Weighted clusters for the spin-1 bilinear-biquadratic model on an eight-coordinated tetragonal net, J = (1, 1, 1), b = −1

Spins 1 sit on an infinite eight-coordinated tetragonal net. Its 3D cell has four sites (A1 to A4), and A1(1,0,0) is A1 shifted by (1,0,0) cells. Each cell's 16 bonds form three symmetry classes:
class 1, J₁ = 1: A1–A1(1,0,0), A2–A2(0,1,0), A3–A3(1,0,0), A4–A4(0,1,0) (making chains)
class 2, J₂ = 1: A1–A2, A1–A2(−1,1,0), A1–A2(−1,0,−1), A1–A2(0,1,−1), A3–A4, A3–A4(−1,1,0), A3–A4(−1,0,1), A3–A4(0,1,1) (making separate nets)
class 3, J₃ = 1: A1–A4(−1,0,0), A1–A4(0,1,0), A2–A3, A2–A3(1,−1,0) (making chains)
H = Σ J [Sᵢ·Sⱼ + b (Sᵢ·Sⱼ)²] counts each bond once, with b = −1 and ħ = 1. Bound the ground-state energy per site, e.

Bounds are rounded outwards (lower ones down, upper ones up). Unless stated otherwise, gaps and percentages come from the printed numbers.

Let c₁, c₂, c₃ be the means of ⟨S·S⟩ over each class and q₁, q₂, q₃ those of ⟨(S·S)²⟩ over each class. Then e = c₁ + 2c₂ + c₃ − q₁ − 2q₂ − q₃. One bond has S·S = −2, −1, 1 at total spin 0, 1, 2, with levels −6, −2, 0. Term by term, e ≥ −4 × 6 = −24.0000.

Any state bounds e from above. These repeat a unit along the given cell vectors, perhaps with commuting or disjoint gates on top, so that interval arithmetic can evaluate them on the infinite lattice.
optimized unit | repeated by | e ≤
eight unentangled spins | (1,1,0) (1,0,−1) (1,−1,0) | −10.5864
one 8-site cluster | (1,1,0) (1,0,−1) (1,−1,0) | −10.8371
one 10-site and one 6-site cluster joined by five 3-site gates | (1,0,1) (1,0,−1) (0,2,0) | −10.9374

For Anderson's cluster bound, spread one cell's total couplings, 4 for c₁, 8 for c₂, 4 for c₃, −4 for q₁, −8 for q₂ and −4 for q₃, over the matching terms in a cluster, to make an operator W. Averaged over its symmetry copies, ⟨W⟩ = 4e in the ground state, so e ≥ λ/4 for its lowest eigenvalue λ. The weights can be tuned, and other terms added with weights that cancel over equivalent places, since neither changes that average. These are five of 36 clusters tried with tuned weights, each the best trade-off of bound and simplicity in its size range, except IV, picked as a weaker contrast:
I, a class-2 bond with three of its 14 neighbours: A1, A2, A3, A2(−1,1,0), A2(0,1,0)
II, a class-2 bond with four of its 14 neighbours: A1, A2, A3, A2(−1,1,0), A1(1,0,0), A4(−1,0,0)
III, a square with four of its 24 neighbours: A1, A1(1,0,0), A4, A4(0,1,0), A2(0,1,0), A2, A3, A2(−1,1,0)
IV, a square with four of its 24 neighbours: A1, A1(1,0,0), A4, A4(0,1,0), A2(0,0,−1), A3(0,0,−1), A2(0,1,−1), A3(1,0,−1)
V, A1 with six of its eight neighbours and three further sites: A1, A2, A2(−1,1,0), A3, A4(−1,0,0), A4(0,1,0), A1(1,0,0), A1(−1,0,0), A4, A4(−1,1,0)

The table has certified lower bounds on e, with the number of free weights in brackets. The gap is from a row's best bound to the best trial state's energy, relative to 5.6041, that state's depth below the infinite-temperature energy −16/3.
cluster | sites | bonds by class | equal weights | tuned weights | added pair terms | added four-site terms | gap | seconds
I | 5 | 1+2+2 | −16.1820 | −15.6112 (4) | none free | −15.6101 (5) | 83% | 0.1
II | 6 | 1+2+3 | −15.0073 | −14.5009 (6) | −13.4263 (10) | −13.4262 (11) | 44% | 0.3
III | 8 | 3+4+4 | −14.5850 | −13.6216 (16) | −13.2514 (32) | −13.2359 (75) | 41% | 11
IV | 8 | 4+4+4 | −15.3501 | −15.3501 (4) | −15.3501 (6) | −15.3501 (9) | 79% | 0.3
V | 10 | 4+4+6 | −13.6745 | −13.1444 (8) | −12.7236 (18) | not run | 32% | 30
On V, tuned weights close 19% of the gap from −13.6745 and added pair terms 15%. The 6 sites of II beat the 8 of IV by 1.9239.

Number the sites of V from 1 to 10. Each row's terms share its weight evenly.
for | terms | equal weight | mean in a ground state of that W | tuned weight
c₁ | 1–7, 1–8 | 2 | −0.921 | 2.9
c₁ | 5–10, 6–9 | 2 | −1.164 | 1.1
c₂ | 1–2, 1–3 | 4 | −1.344 | 4.7
c₂ | 4–9, 4–10 | 4 | −1.354 | 3.3
c₃ | 1–5, 1–6 | 4/3 | −0.768 | −0.5
c₃ | 2–4, 3–4 | 4/3 | 0.350 | 2.9
c₃ | 7–9, 8–10 | 4/3 | −0.852 | 1.6
q₁ | 1–7, 1–8 | −2 | 2.049 | −3.8
q₁ | 5–10, 6–9 | −2 | 2.489 | −0.2
q₂ | 1–2, 1–3 | −4 | 2.675 | −6.2
q₂ | 4–9, 4–10 | −4 | 2.853 | −1.8
q₃ | 1–5, 1–6 | −4/3 | 1.882 | −2.4
q₃ | 2–4, 3–4 | −4/3 | 1.215 | −1.2
q₃ | 7–9, 8–10 | −4/3 | 2.041 | −0.4
Equal weights let c₃ be −0.852 on 7–9 but 0.350 on the equivalent 2–4. Tuning gives these two terms the weights 0.80 and 1.5, and both means become −0.495 in a mixture of the tuned W's lowest states. For total Sᶻ = 0, 1, 2, 3, 4, W's lowest levels are −52.5882, −52.5882, −52.5882, −52.5779, −52.5779, and no other sector goes below the least of them. With these rounded weights, interval Cholesky factorization proves W ≥ −52.5882, so e ≥ −13.1471. The table's −13.1444 comes from a separate certificate, with the weights tuned to seven decimals.

That optimum still tells apart operators that the lattice makes equivalent. Added terms equalize the sets (a), (b) and (c) in turn, each the best of up to four tried, using three of the ten further free weights.
set | added terms | mean just before its turn | weight
(a) | S·S on 2–7, 3–8 | 0.782 | 3.47
(a) | S·S on 4–5, 4–6 | 0.328 | −3.47
(b) | S·S on 1–9, 1–10 | 0.028 | −1.43
(b) | S·S on 5–8, 6–7 | 0.879 | 1.43
(c) | (S·S)² on 1–9, 1–10 | 1.353 | −0.72
(c) | (S·S)² on 5–8, 6–7 | 1.700 | 0.72
The 14 earlier weights are now 4.86, −0.86, 6.88, 1.12, 1.28, 2.42, 0.3, −3.72, −0.28, −6.29, −1.71, −3.5, −0.54, 0.04. With this rounding, W ≥ −51.1043, so e ≥ −12.7761, a gain of 0.371. With unrounded weights, the three steps bring 60%, 31% and 10% of the gain (101% in all, owing to rounding). The table's −12.7236 comes from a separate certificate, with all 18 free weights tuned to seven decimals.

The best lower bound is the table's entry for V with added pair terms, whose certificate isn't printed. So −12.7236 ≤ e ≤ −10.9374, which is 0.3510 to 2.1372 below the unentangled state's −10.5864.
uncertified mean | optimum of cluster V | best trial state | difference × coefficient in e
c₁ | −0.9384 | −1.0268 | −0.0884
c₂ | −1.2745 | −0.9351 | 0.6788
c₃ | −0.2672 | −0.4023 | −0.1351
q₁ | 2.1206 | 2.0817 | 0.0389
q₂ | 2.6132 | 1.9941 | 1.2382
q₃ | 1.6219 | 1.5681 | 0.0538
The last column adds up to 1.7862, which is cluster V's gap.

Retuning cluster III, without added terms, at other values of b gives these bounds, beside some of its uncertified means:
b | e ≥ | q₁ | q₂ | q₃
−1.75 | −20.8482 | 2.47 | 2.61 | 2.03
−1.5 | −18.4242 | 2.46 | 2.61 | 1.99
−1.25 | −16.0137 | 2.45 | 2.61 | 1.94
−0.75 | −11.2564 | 2.42 | 2.58 | 1.82
−0.5 | −8.9319 | 2.37 | 2.53 | 1.75
0 | −4.4978 | 2.20 | 2.29 | 1.68
Used as a trial state at another b, the original ground state has energy e + (q₁ + 2q₂ + q₃)(b + 1), which can't be below that row's bound. Since e ≤ −10.9374, b = 0 gives q₁ + 2q₂ + q₃ ≥ (−4.4978 + 10.9374)/1 ≥ 6.439 and b = −1.75 gives q₁ + 2q₂ + q₃ ≤ (−20.8482 + 10.9374)/(−0.75) ≤ 13.215.